The monomer–dimer gas on a three-dimensional net with coordination 4 and 6

The infinite net has sites A to E in each cell (r₁,r₂,r₃). The bonds are A–B(0,−1,0), A–C, A–D(0,−1,−1), A–E(−1,0,−1), B–C, B–C(−1,0,0), B–D, C–D(0,−1,0), C–D(1,−1,0), C–E, D–E, D–E(−1,0,0) and their translates, where a bare letter means cell 0. Dimers cover bonds, no two sharing a site, with activity z = 1/4. Bound the pressure p = lim (ln Z)/N per site.

Bounds are rounded outwards (lower ones down, upper ones up). Gaps and percentages come from the printed numbers.

By Heilmann–Lieb the matching polynomial's roots are real, with squares x ≤ 4(6 − 1) = 20. So p is the mean of g(x) = ½ ln(1 + (1/4)x), whose derivatives alternate in sign. By Godsil, ⟨xᵏ⟩ counts closed walks of length 2k on the tree of self-avoiding paths.

From A, the paths of 1, 2, … steps number 4, 16, 68, 256, 952, and the closed walks of 2, 4, … steps 4, 4² + 2×3 + 2×5 = 32, 4³ + 2×4×16 + 2×3² + 2×5² + 68 = 328, then 3792 and 46904.
From B or E, the paths of 1, 2, … steps number 4, 18, 70, 258, 1004, and the closed walks of 2, 4, … steps 4, 4² + 3 + 3×5 = 34, 4³ + 2×4×18 + 3² + 3×5² + 70 = 362, then 4274 and 53486.
From C or D, the paths of 1, 2, … steps number 6, 22, 84, 322, 1212, and the closed walks of 2, 4, … steps 6, 6² + 4×3 + 2×5 = 58, 6³ + 2×6×22 + 4×3² + 2×5² + 84 = 650, then 7858 and 99534.
With six rings of 4 bonds per cell, the mean first departs from that on the tree of all non-reversing paths at k = 4: 28104/5 − 8×6/5 = 28056/5.

For k = 0, 1, …, the moments mₖ = ⟨xᵏ⟩ begin 1, 24/5, 216/5, 2352/5, 28056/5, 352944/5, 4597404/5, 61378712/5. The means of (20 − x)xᵏ begin 76/5, 264/5, 1968/5, 18984/5, 208176/5, 2461476/5.

A Gauss, Radau or Lobatto rule replaces the spectrum by a few weighted nodes with the same moments up to order K, fixing none, one or both ends of x's range as nodes. The others are the roots of a polynomial that is orthogonal under the weight which vanishes at those ends. The rule integrates a Hermite interpolant of g, whose remainder has one sign, so rules with a node at 0 give lower bounds and the others upper bounds.
K = 1: Lobatto gives (19/25) g(0) + (6/25) g(20), so p ≥ 0.215.
   Gauss gives g(24/5), so p ≤ 0.395.
K = 2: Radau gives (7/15) g(0) + (8/15) g(9), so p ≥ 0.314.
   Radau gives (722/785) g(66/19) + (63/785) g(20) ≈ 0.2875 + 0.0719, so p ≤ 0.360.
K = 3: Lobatto gives (416/1025) g(0) + 0.5646 g(82/11) + (17/575) g(20) ≈ 0 + 0.297 + 0.026, so p ≥ 0.323.
   Gauss, from the roots of 21x² − 274x + 408, gives (343/505) g(12/7) + (162/505) g(34/3) ≈ 0.121 + 0.216, so p ≤ 0.337.
K = 4: Radau, from the roots of 17x² − 287x + 917, gives 0.29858 g(0) + 0.485393 g(4.2804) + 0.216024 g(12.602) ≈ 0 + 0.1766 + 0.1537, so p ≥ 0.3303.
   Radau, from the roots of 832x² − 9617x + 11862, gives 0.6241 g(1.404) + 0.36516 g(10.15) + 0.010785 g(20) ≈ 0.0939 + 0.2307 + 0.0097, so p ≤ 0.3343.
K = 5: Lobatto, from the roots of 659x² − 10184x + 28529, gives 0.2722 g(0) + 0.4696 g(3.676) + 0.2543 g(11.78) + 0.003948 g(20) ≈ 0 + 0.1530 + 0.1745 + 0.0035, so p ≥ 0.3310.
   Gauss, from the roots of 1369x³ − 28504x² + 144199x − 104760, gives 0.4961 g(0.8698) + 0.34885 g(6.5793) + 0.15505 g(13.372) ≈ 0.04881 + 0.16965 + 0.11385, so p ≤ 0.3324.
K = 6: Radau, from the roots of 2910x³ − 71897x² + 497417x − 832637, gives 0.2187 g(0) + 0.403025 g(2.46388) + 0.261812 g(8.37230) + 0.1164345 g(13.87069) ≈ 0 + 0.096713 + 0.147815 + 0.087144, so p ≥ 0.33167.
   Radau, from the roots of 388270x³ − 7530768x² + 34500233x − 21821418, gives 0.4626 g(0.7508) + 0.35040 g(5.8511) + 0.18554 g(12.794) + 0.001434 g(20) ≈ 0.03979 + 0.15791 + 0.13310 + 0.00128, so p ≤ 0.33208.

Gaps are relative to the last row's midpoint, p ≈ 0.332, and some odd K are skipped.
K | p ≥ | p ≤ | gap/p
6 | 0.33167 | 0.33208 | 0.12%
7 | 0.33174 | 0.33188 | 0.042%
8 | 0.331809 | 0.331855 | 0.014%
10 | 0.3318250 | 0.3318303 | 0.0016%
12 | 0.33182681 | 0.33182745 | 0.00019%
These rules and 12 exact moments took 2 s. The Mayer series begins 3/5 − 27/40 + 49/40 − 3507/1280 ≈ −1.590, with growing terms. Over a range of z, K = 8 gives:
z | p ≥ | p ≤
1/16 | 0.120299 | 0.120300
1/8 | 0.206412 | 0.206414
1/4 | 0.331809 | 0.331855
1/2 | 0.49878 | 0.49933
1 | 0.7041 | 0.7076
5/2 | 1.021 | 1.040

The covered share of the sites is ρ = ⟨zx/(1 + zx)⟩. Its derivatives in x alternate too, and the rules without the top node are Padé approximants. These are the first few.
ρ ≤ 24z/(5 + 24z) ≤ 0.5455
ρ ≥ 24z/(5 + 45z) ≥ 0.3692
ρ ≤ (504z + 2040z²)/(105 + 1370z + 2040z²) ≤ 0.4409
ρ ≥ (408z + 3216z²)/(85 + 1435z + 4585z²) ≥ 0.4148
ρ ≤ (32856z + 388392z² + 523800z³)/(6845 + 142520z + 720995z² + 523800z³) ≤ 0.4250
K = 12 gives 0.4221948 ≤ ρ ≤ 0.4222025. The Bethe approximation, which ignores rings, gives p ≈ 0.331734, and that lies 0.028% of p below the lower bound.